A particle in a nonomino with one partition

· A B C
D E F G
H I · ·

A to I are unit squares. A wall of zero thickness stands between H and I. Bound the lowest eigenvalue λ of the continuum −∇² in the lettered region, with ψ = 0 on its walls. Is the five-point finite-difference eigenvalue a bound here?

Bounds are rounded outwards (lower ones down, upper ones up). Gaps and percentages come from the printed bounds.

Enlarging the region lowers λ, so the enclosing 4×3 box gives λ ≥ π²(1/16 + 1/9) ≥ 1.713. Rounding it into a disc of the same area 9 also lowers it (Faber–Krahn), so λ ≥ 2.4048²π/9 ≥ 2.018. Along a wall-to-wall chord of length ℓ, the kinetic energy is at least π²/ℓ² per unit probability. Summed over the axis-parallel chords through a point, 1/ℓ² is 1/16 + 1/9 = 25/144 in E; 1/9 + 1/9 = 2/9 in A; 1/16 + 1/4 = 5/16 in D, F and G; 1/9 + 1/4 = 13/36 in B and C; 1/9 + 1 = 10/9 in I; 1/4 + 1 = 5/4 in H. So λ ≥ 25π²/144 ≥ 1.713.

The inscribed 3×2 rectangle ABCEFG gives λ ≤ 13π²/36 ≤ 3.565. A better trial state mixes the normalized ground states of three rectangles, each extended by zero: u₁ on ABCEFG (3×2, level 3.565), u₂ on DEFG (4×1, level 10.49) and u₃ on AEI (1×3, level 10.97). Where they overlap, (∫uᵢuⱼ, ∫∇uᵢ·∇uⱼ) is (0.534, 1.65) for u₁u₂; (0.290, 0.637) for u₁u₃; (0.415, 0.712) for u₂u₃. These are rounded to the safe side, and ψ = 50u₁ + 2u₂ + 3u₃ has ∫ψ² ≥ 2711.78 and ∫|∇ψ|² ≤ 9582.834, so λ ≤ 3.534.

Hersch's method gives each shared edge its own number p, and adds p∫ψ² over that edge to the energy on one side and −p∫ψ² on the other, which changes nothing in total. Each square then separates into intervals with these Robin coefficients at their ends (∞ at walls), and λ is at least the lowest square's level. The table gives each interval's two coefficients and its ground state, with rounded constants and coordinates measured within the square, and adds up the exact levels, each rounded down.

square | x ends: ground state | y ends: ground state | level ≥
A | (∞, −0.28): sin(1.37x) | (−0.52, ∞): sin(1.14(1−y)) | 1.87 + 1.30 = 3.17
B | (0.28, 0.76): cos(0.956x − 0.28) | (−0.1, ∞): sin(1.50(1−y)) | 0.91 + 2.26 = 3.17
C | (−0.76, ∞): sin(0.828(1−x)) | (0.01, ∞): sin(1.58(1−y)) | 0.68 + 2.48 = 3.16
D | (∞, −1.74): sinh(1.61x) | (2.61, ∞): sin(2.40(1−y)) | −2.58 + 5.75 = 3.17
E | (1.74, 0.06): sin(1.07x + 0.55) | (2.61, 0.52): sin(1.42y + 0.50) | 1.15 + 2.02 = 3.17
F | (−0.06, 0.74): cos(0.717x + 0.083) | (∞, 0.1): sin(1.63y) | 0.51 + 2.66 = 3.17
G | (−0.74, ∞): sin(0.861(1−x)) | (∞, −0.01): sin(1.56y) | 0.74 + 2.44 = 3.18
H | (∞, ∞): sin(πx) | (∞, −2.61): sinh(2.58y) | 9.86 − 6.66 = 3.20
I | (∞, ∞): sin(πx) | (∞, −2.61): sinh(2.58y) | 9.86 − 6.66 = 3.20

Hence λ ≥ 3.16, set by C. Subdividing tightens this. Each row below uses the optimal p on its grid for the lower bound, and Rayleigh–Ritz with piecewise biquadratic functions for the upper one. Graded parts grow as 1:3:5:… from both ends.

parts per side | numbers p | functions | lower | upper | gap/upper | time
1 | 10 | 21 | 3.17 | 3.41 | 7.0% | 8 ms
2 equal | 56 | 113 | 3.24 | 3.38 | 4.1% | 10 ms
4 equal | 256 | 513 | 3.301 | 3.361 | 1.8% | 30 ms
8 equal | 1088 | 2177 | 3.328 | 3.357 | 0.86% | 70 ms
8 graded | 1088 | 2177 | 3.340 | 3.354 | 0.42% | 70 ms
16 graded | 4480 | 8961 | 3.3490 | 3.3528 | 0.11% | 0.4 s

The certificate's 3.16 closes 86% of the gap between Faber–Krahn's 2.018 and the upper bound 3.3528.

On a box, the five-point Laplacian always underestimates λ. On this region it gives, in floating point:

spacing | inner points | eigenvalue | verdict
1/2 | 21 | 3.3333 | too low
1/3 | 58 | 3.3736 | too high
1/4 | 113 | 3.3794 | too high
1/6 | 277 | 3.3765 | too high
1/8 | 513 | 3.3722 | too high
1/12 | 1201 | 3.3663 | too high
1/16 | 2177 | 3.3630 | too high
1/24 | 4993 | 3.3594 | too high

It errs on both sides, so it is no bound of either kind.